A nuclear rotor with a frozen quasiparticle at spin 13/2: bounds from sums of squares

A rigid core with rotational constants a_k = 2, 6, 1 carries a fixed angular momentum j = (0, 0, 11/2). Its energy is Σ a_k (S_k − j_k)², less the constant 30.25. On the 14 states of S = 13/2, with [S_x, S_y] = iS_z,
H = 2 S_x² + 6 S_y² + S_z² − 11 S_z.
Bound the lowest eigenvalue E.

Bounds are rounded outwards (lower ones down, upper ones up). Gaps and percentages come from the printed numbers, unless stated otherwise.

A coherent state along the unit vector n has ⟨S_x²⟩ = 39 n_x² + 3.25, so ⟨H⟩ = 78 n_x² + 234 n_y² + 39 n_z² − 71.5 n_z + 29.25. At n = (0, 0, 1), E ≤ −3.25. At the unrounded minimum the curvatures of ⟨H⟩/S are 23.00 and 71.00, so harmonic fluctuations would lower its −3.250 by (√71.00 − √23.00)²/4, to −6.545 (uncertified). With m the projection on the unrounded best n, the states m = 11/2 and 9/2 lie 47.0 and 88.0 above m = 13/2, and |⟨13/2|H|9/2⟩| ≈ 17.7. Mixing m ≥ 9/2 gives E ≤ −6.663, m ≥ 5/2 gives E ≤ −6.996 and m ≥ −3/2 gives E ≤ −7.026.

Berezin–Lieb. H is an integral over coherent-state projectors, which resolve the identity, of a function found by S_x → 7.5 n_x and S_x² → 7.5·8 n_x² − 3.75. So E is at least that function's minimum on the sphere. The function is 120 n_x² + 360 n_y² + 60 n_z² − 82.5 n_z − 33.75. Adding −18 (n² − 1) and completing squares, E ≥ −33.75 + 18 − 41.25²/42 ≥ −56.27.

Real squares. Adding −0.2 times the Casimir S_x² + S_y² + S_z² = 48.75 gives H − 9.75 = 1.8 S_x² + 5.8 S_y² + 0.8 S_z² − 11 S_z. Completing each square, E ≥ 9.75 − 5.5²/0.8 ≥ −28.07. Equality would need the sharp values S_x = 0, S_y = 0 and S_z = 6.875, against ΔS_x ΔS_y ≥ |⟨S_z⟩|/2 = 3.4375.

Complex squares are positive too, and bring in the commutators:
A = 1.623 S_x + 3.02 iS_y, A†A = 2.634129 S_x² + 9.1204 S_y² − 4.90146 S_z,
B = 0.623 S_z − 3.99, B†B = 0.388129 S_z² − 4.97154 S_z + 15.9201.
With −0.377 times the Casimir,
H − 18.37875 = 1.623 S_x² + 5.623 S_y² + 0.623 S_z² − 11 S_z = A†A/1.623 + B†B/0.623 + r S_y² − 3.99²/0.623,
where r = 5.623 − 3.02²/1.623 ≈ 0.0035 > 0. So E ≥ 18.37875 − 3.99²/0.623 ≥ −7.18.

Diagonalization gives E ≤ −7.02664, which is about 3.78 below the best coherent state's −3.250. Gaps are shares of that 3.78. The ground state's unrounded moments give ⟨A†A/1.623⟩ ≈ 0.0078, ⟨B†B/0.623⟩ ≈ 0.13 and ⟨r S_y²⟩ ≈ 0.0062. The harmonic estimate is too high by 13%. The best sums of squares of polynomials of degree d in the spin give these bounds, beside the (uncertified) moments of their dual solutions. Each row has its own certificate, which isn't printed, so d = 1 can beat the rounded squares above.
d | operators | E ≥ | gap | ⟨S_x²⟩ | ⟨S_y²⟩ | ⟨S_z²⟩ | ⟨S_z⟩ | time
1 | 4 | −7.16910 | 3.8% | 5.96 | 1.72 | 41.06 | 6.41 | 30 ms
2 | 9 | −7.02691 | 0.0071% | 5.80 | 1.77 | 41.18 | 6.40 | 70 ms
exact | – | −7.02665 | – | 5.80 | 1.77 | 41.18 | 6.40 | –

For other spins, with the linear terms multiplied by S/6.5, the energy, that scale and each method's gap are below. The row S = 13/2 uses the figures above, and the others unrounded ones.
S | E ≤ | scale | Berezin–Lieb | real squares | d = 1 | d = 2
3 | 3.94 | 1.83 | 1323% | 520% | 6.6% | 0.20%
13/2 | −7.02 | 3.78 | 1303% | 557% | 3.8% | 0.0071%
13 | −72.41 | 7.42 | 1289% | 572% | 2.0% | ≤0.01%
26 | −378.70 | 14.7 | 1281% | 579% | 1.0% | ≤0.01%